Bazley's bounds for two electrons on a sphere, with screened Coulomb repulsion

Two electrons on the surface of a sphere in ℝ³ have H = −½(∇₁² + ∇₂²) + V, with V = 2/(r + r³) along the chord r, for unit radius. E is the second level of symmetry ¹P°, whose states are functions of r times z₁ + z₂.

Bounds are rounded outwards (lower ones down, upper ones up). Gaps and other percentages come from the printed numbers.

Write the state as f(r) times the free state with orbital momenta 0 and 1. On f, H = 1 + K + V, and means ⟨…⟩ have the weight r(4 − r²) on [0, 2]. Here Krᵏ = ¼k(k + 4) rᵏ − k² rᵏ⁻², so Kr² = −4 + 3r² and Kr⁴ = −16r² + 8r⁴. ⟨Krᵏ⟩ = 0 and ⟨r⟩ = 16/15 give ⟨r²⟩ = 4/3, ⟨r³⟩ = 64/35, ⟨r⁴⟩ = 8/3, ⟨r⁵⟩ = 256/63, ⟨r⁶⟩ = 32/5, ⟨r⁷⟩ = 1024/99, ⟨r⁸⟩ = 256/15, ⟨r⁹⟩ = 4096/143 and ⟨r¹¹⟩ = 16384/195.

K has eigenfunctions f₀ = 1, f₁ = 1 − (3/4)r² and f₂ = 1 − 2r² + (5/8)r⁴, at 0, 3 and 8, and ⟨f₁²⟩ = ⟨1 − (3/2)r² + (9/16)r⁴⟩ = 1 − 2 + 3/2 = 1/2 and ⟨f₂²⟩ = ⟨1 − 4r² + (21/4)r⁴ − (5/2)r⁶ + (25/64)r⁸⟩ = 1 − 16/3 + 14 − 16 + 20/3 = 1/3. If P projects on the first n, Schwarz's inequality gives Bazley's V ≥ P(PV⁻¹P)⁻¹P. K plus this smaller operator is an n × n matrix with all other levels untouched, so its levels are lower bounds. V⁻¹ = (r + r³)/2 needs
⟨f₀|r + r³|f₀⟩ = ⟨r + r³⟩ = 16/15 + 64/35 = 304/105
⟨f₀|r + r³|f₁⟩ = ⟨r + (1/4)r³ − (3/4)r⁵⟩ = 16/15 + 16/35 − 64/21 = −32/21
⟨f₁|r + r³|f₁⟩ = ⟨r − (1/2)r³ − (15/16)r⁵ + (9/16)r⁷⟩ = 16/15 − 32/35 − 80/21 + 64/11 = 832/385
⟨f₀|r + r³|f₂⟩ = ⟨r − r³ − (11/8)r⁵ + (5/8)r⁷⟩ = 16/15 − 64/35 − 352/63 + 640/99 = 80/693
⟨f₁|r + r³|f₂⟩ = ⟨r − (7/4)r³ − (5/8)r⁵ + (53/32)r⁷ − (15/32)r⁹⟩ = 16/15 − 16/5 − 160/63 + 1696/99 − 1920/143 = −43616/45045
⟨f₂|r + r³|f₂⟩ = ⟨r − 3r³ + (5/4)r⁵ + (11/4)r⁷ − (135/64)r⁹ + (25/64)r¹¹⟩ = 7536/5005.
Normalized, V⁻¹ ≈ [[1.448, −1.077, 0.09997], [−1.077, 2.161, −1.186], [0.09997, −1.186, 2.259]], which is inverted before rounding.
For n = 2, inverting and adding K gives [[1.098, 0.548], [0.548, 3.736]], with second eigenvalue 2.417 + √(1.319² + 0.548²) ≈ 3.845 < 8, so E − 1 ≥ 3.845.
For n = 3, inverting and adding K gives [[1.315, 0.876, 0.402], [0.876, 4.234, 0.609], [0.402, 0.609, 8.745]], with second eigenvalue 4.367 < 15, so E − 1 ≥ 4.367.

Rayleigh–Ritz in the same functions gives upper bounds. Here are the bounds on E − 1, with gaps relative to V's shift of this level, about 1.79.
n | lower | upper | gap
2 | 3.845 | 5.819 | 110%
3 | 4.367 | 4.918 | 31%
4 | 4.557 | 4.842 | 16%
8 | 4.710 | 4.797 | 4.9%
16 | 4.753 | 4.789 | 2.0%
32 | 4.770 | 4.787 | 0.95%
The last step divides the gap by 2.0/0.95 ≈ 2.1 ≈ 2^1.1, and 91% of the rest is the lower bound's, measured from the middle of the final enclosure. Even functions miss the cusp f′(0)/f(0) = 2. Inner projections and Rayleigh–Ritz on 12 powers of r, odd ones included (70 ms), give 4.78540763670 ≤ E − 1 ≤ 4.78540763673. Altogether 5.78540763670 ≤ E ≤ 5.78540763673.